Is there a bond in the 4fπ state of LiHe⁴⁺?

An electron in ℝ³ has H = −½Δ − 3/r_A − 2/r_B in atomic units, with A and B fixed R apart. In ξ = (r_A+r_B)/R and η = (r_B−r_A)/R, the level that becomes 4f in the united atom, 4fπ, has axial angular momentum m = 1, no node in ξ and 2 nodes in η. With its energy E(R), does W = E + 6/R have a well, or dip under its limit at infinite R?

Bounds are rounded outwards (lower ones down, upper ones up), with distances after "good to" rounded up. The percentage and the limit on t come from the printed numbers, and are rounded down.

2pπ, 3dπ and 4fπ never cross, so at large R they end at −9/8 (n = 2 on A), −1/2 (n = 2 on B) and −1/2 (n = 3 on A) (in a tie B's state is lower, as it feels the larger neighbour), 4fπ with parabolic numbers n₁ = 0, n₂ = 1. There W ≈ −1/2 + 4/R − 3/R² + 2/R³ (uncertified), which repels at long range through the charges 2 and 2 of the fragments.

With E = −2p²/R², 2r_Ar_B(H−E) is the sum of X = −∂(ξ²−1)∂ + 1/(ξ²−1) + p²(ξ²−1) − 5Rξ on ξ > 1 and Y = −∂(1−η²)∂ + 1/(1−η²) + p²(1−η²) − Rη on |η| < 1. X's lowest eigenvalue α and Y's third β grow with p and cancel at the level, so 4fπ lies above a trial energy exactly when α + β > 0 there. On Laguerre and Legendre series, X and Y are diagonal plus a sum of squares. Dropping the squares beyond a cut gives exact floors under α and β, and zeroing the coefficients beyond it gives ceilings. At R = 10.1, cuts at N Laguerre and L Legendre terms give:
N | L | W ≥ | W ≤ | above −1/2?
2 | 4 | −0.869 | −0.055 | undecided
2 | 6 | −0.229 | −0.121 | yes
2 | 8 | −0.145 | −0.134 | yes
2 | 10 | −0.137 | −0.134 | yes

By the virial theorem the product RE falls as R grows, with slope −⟨−½Δ⟩. So a floor under E at R keeps W ≥ −1/2 inwards as far as (RE + 6)/(−1/2). From R = 80:
E(80) ≥ −0.526, so RW ≥ 80×(−0.526) + 6 = −36.08, good to 72.2.
E(72.2) ≥ −0.529, so RW ≥ 72.2×(−0.529) + 6 = −32.1938, good to 64.4.
E(64.4) ≥ −0.532, so RW ≥ 64.4×(−0.532) + 6 = −28.2608, good to 56.6.
E(56.6) ≥ −0.537, so RW ≥ 56.6×(−0.537) + 6 = −24.3942, good to 48.8.
E(48.8) ≥ −0.543, so RW ≥ 48.8×(−0.543) + 6 = −20.4984, good to 41.
E(41) ≥ −0.551, so RW ≥ 41×(−0.551) + 6 = −16.591, good to 33.2.
E(33.2) ≥ −0.563, so RW ≥ 33.2×(−0.563) + 6 = −12.6916, good to 25.4.
E(25.4) ≥ −0.584, so RW ≥ 25.4×(−0.584) + 6 = −8.8336, good to 17.7.
E(17.7) ≥ −0.623, so RW ≥ 17.7×(−0.623) + 6 = −5.0271, good to 10.1.
E(10.1) ≥ −0.73, so RW ≥ 10.1×(−0.73) + 6 = −1.373, good to 2.8.
E(2.8) ≥ −0.855, so RW ≥ 2.8×(−0.855) + 6 = 3.606, which isn't negative.
These 11 steps (70 ms) prove W ≥ −1/2 for all R ≤ 80. They exclude neither a well above −1/2 nor one beyond 80. The 4/R alone would allow steps of 4/(1/2) ≈ 8; the first is 7.8, and the shortest but the last 7.3.

At R = 10.1, E ≤ −0.7290 lies at least 0.229 under −1/2, which is at least 38.5% of the repulsion 6/10.1. Multiplying both charges by t and dividing R by t multiplies E by t² and the repulsion by t³, so 4fπ would dip under its limit for t < 0.385.